Searching for the best lower bound from a fixed number of operators: two N–H σ bonds and one lone pair of hydroxylamine with its N–H3 and N–H4 bonds stretched to 1.20 Å

Hydroxylamine (H₃NO, SMILES NO), with its N–H3 and N–H4 bonds stretched from 1.02 to 1.20 Å. We keep 6 electrons in 5 localized RHF/cc-pVDZ orbitals, and freeze the other 12. Filled in the mean field: 1 = σ(N–H3), 2 = σ(N–H4), 3 = sp(N). Empty: 4 = σ*(N–H3), 5 = σ*(N–H4).

Let a_p and b_p remove an up and a down electron from orbital p, and E_pq = a_p†a_q + b_p†b_q. Then H = Σ h_pq E_pq + ½ Σ (pq|rs) (E_pq E_rs − δ_qr E_ps) is defined by these rounded integrals, with h_pq = h_qp and (pq|rs) = (qp|rs) = (rs|pq). Any others are set to zero. That can drop small repulsion integrals, apart from their mean field, which we add to h. With that and the rounding, this H is only a model of the active space. Energies are in millihartree.
h11 = −3269, h22 = −3269, h33 = −3293, h44 = −2456, h55 = −2456, h12 = −200, h13 = −185, h14 = −543, h15 = −14, h23 = −185, h24 = −14, h25 = −543, h34 = −12, h35 = −12, h45 = 20
(11|11) = 707, (11|22) = 450, (11|33) = 501, (11|44) = 633, (11|55) = 425, (22|22) = 707, (22|33) = 501, (22|44) = 425, (22|55) = 633, (33|33) = 779, (33|44) = 486, (33|55) = 486, (44|44) = 626, (44|55) = 404, (55|55) = 626
(12|12) = 23, (13|13) = 31, (14|14) = 172, (15|15) = 20, (23|23) = 31, (24|24) = 20, (25|25) = 172, (34|34) = 34, (35|35) = 34, (45|45) = 18
(11|12) = 29, (11|13) = 30, (11|14) = 53, (11|23) = −13, (11|24) = 30, (11|25) = 118, (11|34) = 38, (11|35) = −25, (22|12) = 29, (22|13) = −13, (22|14) = 118, (22|15) = 30, (22|23) = 30, (22|25) = 53, (22|34) = −25, (22|35) = 38, (33|13) = 29, (33|14) = 149, (33|15) = −22, (33|23) = 29, (33|24) = −22, (33|25) = 149, (33|34) = −8, (33|35) = −8, (33|45) = −39, (44|12) = 16, (44|13) = 18, (44|14) = 15, (44|24) = 22, (44|25) = 114, (44|34) = 29, (44|35) = −16, (55|12) = 16, (55|14) = 114, (55|15) = 22, (55|23) = 18, (55|25) = 15, (55|34) = −16, (55|35) = 29
(12|14) = 15, (12|15) = 17, (12|24) = 17, (12|25) = 15, (12|45) = 15, (13|14) = 15, (13|15) = −8, (13|34) = 26, (13|35) = −14, (14|25) = 60, (14|45) = −10, (15|24) = 13, (15|35) = 8, (15|45) = 16, (23|24) = −8, (23|25) = 15, (23|34) = −14, (23|35) = 26, (24|34) = 8, (24|45) = 16, (25|45) = −10, (34|35) = −16

E₀ is the lowest energy of this finite-basis H for 6 electrons with total spin 0. ⟨H⟩ is linear in the moments γ_pq = ⟨E_pq⟩ and Γ(pq|rs) = ⟨E_pq E_rs⟩ − δ_qr γ_ps, the spin-free one- and two-electron reduced density matrices (RDMs). As H is real, we can take the state to be real, with γ_pq = γ_qp and Γ(pq|rs) = Γ(rs|pq) = Γ(qp|sr). Minimizing ⟨H⟩ over all values of the moments that meet a chosen set of necessary conditions is a semidefinite program, and gives a lower bound (the variational 2-RDM method, or bootstrap).

Our operators are the excitations E_pq, the triplet excitations M_pq = √6 b_p†a_q, the singlet pairs S_pq = b_q a_p + b_p a_q, the triplet pairs T_pq = √6 a_q a_p, the hole pairs S† and T†, and c_p = √2 a_p and c†. The square roots only clear fractions. Averaging a state over all directions of its spin leaves γ and Γ unchanged, so we always do so, for trial states too. Then γ and Γ determine the averages of our operators' products, through ⟨a_p†a_q⟩ = γ_pq/2, ⟨a_p†b_r†b_s a_q⟩ = [2Γ(pq|rs) + Γ(ps|rq)]/6 and ⟨a_p†a_r†a_s a_q⟩ = [Γ(pq|rs) − Γ(ps|rq)]/6, and the same with a and b exchanged.

The N-representability conditions that we impose are:
- Sum rules, two for the number of electrons and one for the total spin: Σ γ_pp = 6, Σ_r Γ(pq|rr) = 5γ_pq and Σ_r Γ(pr|rq) = −γ_pq.
- The square O†O has ⟨O†O⟩ ≥ 0 for every real combination O of the operators in a chosen basis, so that their moment matrix ⟨A†B⟩ is positive semidefinite. It has a block for each type of operator, and the constant 1 counts as type E. Complete blocks give the P (S, T), Q (S†, T†) and G (E, M) conditions.

For a cubic operator O, the three-body terms cancel in the anticommutator {O†, O} = O†O + OO†, which we take as its square. So ⟨{O†, O}⟩ ≥ 0 is one more condition on the same moments (Erdahl). Cubic operators in the basis get blocks of their own, with entries ⟨{A†, B}⟩. The blocks Ec and Ma hold the products E_pq c_r (spin 1/2) and M_pq a_r (spin 3/2), and if complete they give the T2 condition. Sc and Ta hold S_pq c_r (spin 1/2) and T_pq a_r (spin 3/2), and give T1. Not all are independent, as S_pq c_r + S_qr c_p + S_rp c_q = 0.

This H is small enough to diagonalize, so we do that first. To make a trial state, we take the main kets of the exact lowest state, and optimize and round their amplitudes. This trial state, which we don't normalize, gives an upper bound. In its kets, pq creates the singlet pair a_p†b_q† + a_q†b_p†, and pp creates a_p†b_p†.
ψ = 1000|11 22 33⟩ − 124|11 33 55⟩ − 124|22 33 44⟩ − 23|11 22 44⟩ − 23|11 22 55⟩ + 18|33 44 55⟩ − 17|11 23 55⟩ − 17|13 22 44⟩ − 17|14 25 33⟩ + 15|12 33 45⟩ + 13|11 22 45⟩ + 9|11 22 34⟩ + 9|11 22 35⟩ − 9|11 33 44⟩ − 9|12 33 44⟩ − 9|12 33 55⟩ − 9|22 33 55⟩ − 7|11 25 33⟩ − 7|14 22 33⟩ − 5|11 24 33⟩ − 5|15 22 33⟩ + 4|11 23 44⟩ + 4|13 22 55⟩ + 3|11 44 55⟩ + 3|22 44 55⟩ − 2|11 24 55⟩ + 2|13 44 55⟩ − 2|15 22 44⟩ + 2|15 33 44⟩ + 2|23 44 55⟩ + 2|24 33 55⟩ + |11 25 34⟩ + |14 22 35⟩
Its energy is U ≈ −11881.908, and its correlation energy, counted from its first ket, is 51. The orbitals hold 1.97, 1.97, 2.00, 0.04 and 0.04 electrons, each rounded separately. By the gap we mean U minus the lower bound, and by a gain or loss a rise or fall of the lower bound. We also use E₀ to judge our progress and decide when to stop.

We start with every linear and quadratic operator in the basis. The bound is then −11883.940.

We may add 8 operators, and want the smallest gap. We first choose them greedily. At each step we look for single operators or small groups that would rule out the current minimizer, and shortlist them, mainly by cheap estimates that use ψ. We try each candidate by solving again, and keep the one that raises the bound most per operator. Those that we show or work through are picked afterwards: the winner, and a sample that favours large gains and violations. Choices are made before rounding, and ties or very near ties are broken arbitrarily. Gains, losses and computed bounds follow from the rounded gaps, so a very small gain or loss shows as zero. Moments, matrix entries, weights and other diagnostics are each rounded from unrounded values, so they can disagree in the last digits, or show as zero when small. Numbers are computed in floating point unless they are called proved. Proved bounds are rounded outwards, and the windows between them come from the printed numbers, as do percentages. By the minimizer we mean the optimal moments, taken near their analytic centre if they aren't unique.

The dual solution is a certificate: it writes ⟨H⟩ as the bound plus nonnegative terms, such as weighted squares. A term's slack is its value in ψ, so the slacks add up to the gap and show where the bound, or ψ, falls short. In a tight certificate, an operator's square can therefore have a large weight only if the operator nearly annihilates ψ. A certificate's split into squares isn't unique, so squares that we quote in different places can come from different splits. In tables, O combines the new operators, and perhaps some already in the basis, so that its square has a negative average at the minimizer.

Step 1. The gap is 2.032. We try 24 candidates, and show 7.
Slack in each block or other part of the certificate, leaving out any that rounds to zero: E 1.12, M 0.23, S 0.06, S† 0.25, T† 0.37.
add | O | ⟨{O†, O}⟩ | in ψ | gain
E12c5, E45c5 | E12c5 + 0.5 E45c5 | −0.0028 | 0.0044 | 0.039
E21c4, E24c1, E54c4 | E21c4 − 0.5 E24c1 + 0.5 E54c4 | −0.0041 | 0.0062 | 0.041
E21c4, E54c4 | E21c4 + 0.5 E54c4 | −0.0028 | 0.0044 | 0.039
M11a4, M21a5, M22a4 | M11a4 − M22a4 − 0.5 M21a5 | −0.012 | 0.011 | 0.105
M11a5, M12a4, M22a5 | M11a5 − M22a5 + 0.5 M12a4 | −0.012 | 0.011 | 0.105
M11a5, M12a4, M22a5, M23a5 | M22a5 − 0.7 M11a5 − 0.4 M12a4 − 0.1 M23a5 | −0.011 | 0.0060 | 0.170
M41a5, M42a4, M44a5 | M42a4 + 0.6 M44a5 + 0.3 M41a5 | −0.0045 | 0.0030 | 0.068
We keep M11a5, M12a4, M22a5 and M23a5.

Step 2. The gap is 1.862. We try 51 candidates, and show 9.
The minimizer has γ44 = 0.0386 (0.0366 in ψ) and γ55 = 0.0385 (0.0366 in ψ). For A = S15c4 and B = S24c5,
⟨{A†, A}⟩ = 4 − 2γ11 − 2γ44 − 2γ55 + Γ(11|44) + 2Γ(11|55) + 2Γ(15|51) + Γ(44|55) = −0.0009
⟨{A†, B}⟩ = γ12 − Γ(12|44) − Γ(12|55) − Γ(14|42) − Γ(15|52) = 0.0012, ⟨{B†, B}⟩ = 4 − 2γ22 − 2γ44 − 2γ55 + 2Γ(22|44) + Γ(22|55) + 2Γ(24|42) + Γ(44|55) = 0.002
So O = A − 0.4B has ⟨{O†, O}⟩ = −0.0015, against 0.0011 in ψ.
Adding S15c4 and S24c5 gains 0.014, and separately they gain 0.004 and 0.000.
Other candidates:
add | O | ⟨{O†, O}⟩ | in ψ | gain
E15c2 | E15c2 | −0.00023 | 0.0016 | 0.001
M11a2, M52a5 | M11a2 + M52a5 | −0.0066 | 0.0043 | 0.088
M11a4 | M11a5 + 0.4 M11a4 + 0.3 M12a4 | −0.00030 | 0.0042 | 0.006
M21a4 | M21a4 − 0.6 M22a5 + 0.2 M12a4 | −0.0037 | 0.0024 | 0.117
M51a2 | M22a5 − 0.6 M11a5 − 0.34 M12a4 − 0.1 M23a5 − 0.01 M51a2 | −0.00057 | 0.0033 | 0.019
M51a5 | M22a5 − 0.16 M12a4 − 0.13 M23a5 − 0.1 M51a5 | −0.00025 | 0.0014 | 0.004
M52a5 | M22a5 + 0.9 M52a5 + 0.5 M11a5 | −0.0019 | 0.0050 | 0.031
M54a5 | M22a5 + 0.8 M54a5 + 0.5 M11a5 − 0.1 M23a5 | −0.0018 | 0.0032 | 0.017
We keep M21a4, which takes two electrons from σ(N–H3) and σ*(N–H3) and puts one into σ(N–H4). Since M21a4 puts an electron into the nearly full σ(N–H4), and its adjoint puts an electron into the nearly full σ(N–H3), both nearly annihilate ψ, and its square averages to only 0.0014 there. The new certificate has M21a4 in the square of M22a5 − 0.56 M21a4 − 0.21 M12a4 − 0.12 M23a5 + …, with weight 59.

Steps 3 to 5, showing only what we keep:
step | gap | add | O | ⟨{O†, O}⟩ | in ψ | gain
3 | 1.745 | M24a5 | M22a5 − 0.6 M21a4 − 0.2 M12a4 − 0.1 M23a5 − 0.02 M24a5 | −0.0014 | 0.0022 | 0.073
4 | 1.672 | M33a4 | M21a4 − 0.8 M22a5 − 0.7 M33a4 + 0.2 M12a4 + 0.1 M23a5 | −0.0016 | 0.0025 | 0.056
5 | 1.616 | M51a2 | M11a5 − 0.6 M22a5 + 0.4 M12a4 + 0.1 M23a5 + 0.01 M51a2 | −0.00076 | 0.0044 | 0.035

With 8 operators added, the bound is −11883.489 and the gap is 1.581.

Later choices can make earlier ones redundant, so we next try swaps. We take out each of the added operators in turn, try up to 20 likely others in its place, and list the best of them. For up to seven rounds we make the best swap, unless it gains very little. After the first round, a table may show only the best swap and a random sample of the others.

Swap 1. The gap is 1.581.
take out | gap without it | put in | gap then
M11a5 | 1.591 | M21a5 | 1.536
M12a4 | 1.929 | M11a4 | 1.892
M21a4 | 1.823 | M54a5 | 1.764
M22a5 | 1.970 | M44a5 | 1.847
M23a5 | 1.757 | M52a3 | 1.618
M24a5 | 1.680 | M52a4 | 1.618
M33a4 | 1.643 | M12a5 | 1.593
M51a2 | 1.616 | M52a5 | 1.591
We swap M11a5 for M21a5.

Swap 2. The gap is 1.536.
Terms with most slack, taking at most one from each block: the square of E25 − 0.83 E14 − 0.82 E22 − 0.78 E55 + … with weight 89 has 0.34; the square of M32 − 0.56 M44 − 0.51 M55 + 0.5 M34 + … with weight 19 has 0.15.
take out | gap without it | put in | gap then
M12a4 | 2.032 | M22a4 | 1.881
M21a4 | 1.838 | M22a4 | 1.755
M23a5 | 1.724 | M52a3 | 1.528
M24a5 | 1.674 | M22a4 | 1.590
M33a4 | 1.607 | M22a4 | 1.536
M51a2 | 1.622 | M22a4 | 1.581
Without M23a5, the minimizer has Γ(12|54) = −0.028 (−0.023 in ψ; coefficient 30 in ⟨H⟩, counting every term with this moment) and Γ(22|55) = 0.0096 (0.0081 in ψ). For A = M22a5, B = M21a4, C = M12a4 and D = M52a3,
⟨{A†, A}⟩ = 3γ22 − 3Γ(22|22) − Γ(22|55) − 2Γ(25|52) = 0.00712
⟨{A†, B}⟩ = Γ(12|45) − Γ(15|42) = −0.0005, ⟨{B†, B}⟩ = 3γ22 − 2Γ(11|22) + Γ(11|44) − Γ(12|21) − Γ(14|41) − 2Γ(22|44) − Γ(24|42) = 0.0038
⟨{A†, C}⟩ = −2Γ(12|54) − Γ(14|52) = 0.0297, ⟨{B†, C}⟩ = −3Γ(12|12) = −0.0101, ⟨{C†, C}⟩ = 3γ11 − 2Γ(11|22) − 2Γ(11|44) − Γ(12|21) − Γ(14|41) + Γ(22|44) − Γ(24|42) = 0.174
⟨{A†, D}⟩ = −3Γ(25|35) = −0.122, ⟨{B†, D}⟩ = 0, ⟨{C†, D}⟩ = −Γ(14|35) − 2Γ(15|34) = 0.002, ⟨{D†, D}⟩ = 3γ55 + Γ(22|33) − 2Γ(22|55) − Γ(23|32) − Γ(25|52) − 2Γ(33|55) − Γ(35|53) = 5.88
So O = A − 0.3B − 0.2C + 0.02D has ⟨{O†, O}⟩ = −0.00091, against 0.0021 in ψ.
We swap M23a5 for M52a3.

Swap 3. The gap is 1.528.
take out | gap without it | put in | gap then
M12a4 | 2.032 | M22a4 | 1.875
M21a4 | 1.833 | M22a4 | 1.740
M21a5 | 1.626 | M52a5 | 1.582
M22a5 | 2.032 | M22a4 | 1.882
M24a5 | 1.640 | M22a4 | 1.540
M33a4 | 1.602 | M22a4 | 1.531
M51a2 | 1.649 | M22a4 | 1.604
M52a3 | 1.724 | M23a5 | 1.536
These swaps would gain very little, if anything, so we stop.

A greedy search favours the blocks that it has already opened. So for each block that lacks more than 5 operators at the start, we also try filling it first, and using the others only once it stops gaining. In both stages we undo any last steps that gain little per operator. These are the operators picked, with the gap after each:
Block Ec first: E12c5 and E45c5 → 1.993; E21c5 → 1.957; E32c5 → 1.935; E13c5 → 1.900.
Block Ma first: we end with the same operators as the greedy search.
Block Sc first: S14c2, S44c2, S45c1, S45c2 and S55c1 → 1.966; S15c2 → 1.936; S15c3 → 1.901.
Block Ta first: we find no operator or small group in it that is worth adding.
We also try a beam search, with a tighter shortlist. It extends each basis by only its most promising candidates, and keeps the best four such bases of each size, counting those with equal gaps as one. It picks these, with the gap after each: M11a4 and M21a5 → 1.992; M12a5 → 1.882; M13a4 → 1.764; M14a5 → 1.680; M41a2 → 1.656; M11a5 and M12a4 → 1.536.

We can also work downwards, by completing blocks and then repeatedly dropping the new operators that the certificate needs least, until few enough are left:
blocks completed | new operators | gap with them all | left after pruning | gap
Ec | 125 | 0.055 | E11c4, E14c1, E14c4, E21c2, E22c4, E24c2, E25c1, E51c5 | 1.799
Ma | 50 | 0.239 | M12a5, M13a4, M23a5, M31a4, M32a5, M41a3, M42a3, M54a5 | 1.683
Sc | 50 | 0.533 | S11c2, S11c4, S15c2, S22c4, S25c1, S33c1, S33c4, S44c1 | 1.883
We also try completing block Ta, but even that doesn't beat the greedy choice, so we don't prune it.

The best choice that we kept is M12a4, M21a4, M21a5, M22a5, M24a5, M33a4, M51a2 and M52a3, with a gap of 1.528 against the greedy 1.581. It has 6 operators in common with the greedy choice.

Completing every cubic block would leave a gap of 0.052.

The sum-of-squares certificate for the conditions that we chose, rounded to rational numbers and verified in exact arithmetic, proves E₀ ≥ −11883.437. These are some of its main squares:
weight | operator | slack
382 | E14 − 0.21 E44 − 0.2 E11 + 0.38 + … | 0.19
367 | E25 − 0.27 E55 − 0.26 E22 + 0.44 + … | 0.20
104 | S22† + 0.37 S12† + 0.29 S23† + 0.25 S11† + … | 0.02
57 | M14 + 0.31 M25 + 0.24 M44 − 0.13 M41 + … | 0.04
47 | E22 + 0.93 E55 − 0.78 E11 − 0.7 E44 + … | 0.23
101 | M22a5 − 0.59 M21a4 + 0.26 M33a4 − 0.19 M12a4 + … | 0.05
Since S22† puts an electron into the nearly full σ(N–H4), it nearly annihilates ψ, and its square averages to only 0.061 there.
To see why M14 and M41 go together, note that M14|22 33 44⟩ = −M41|11 22 33⟩. These kets have amplitudes −124 and 1000 in ψ, so they cancel in M14 − 0.12 M41. Its square averages to 0.0038 in ψ, against 0.094 for M14 alone.
The sum E22 + E55 counts the electrons in σ(N–H4) and σ*(N–H4) together, and that number fluctuates much less than its parts: its variance is 0.0043 in ψ, against 0.064 for E22 alone.

With the trial state, we have proved −11883.437 ≤ E₀ ≤ −11881.908, a window of 1.529, or 3.0% of ψ's correlation energy. Our earlier diagonalization gave E₀ ≈ −11881.930, so the lower bound is off by 1.507 and the upper by 0.022.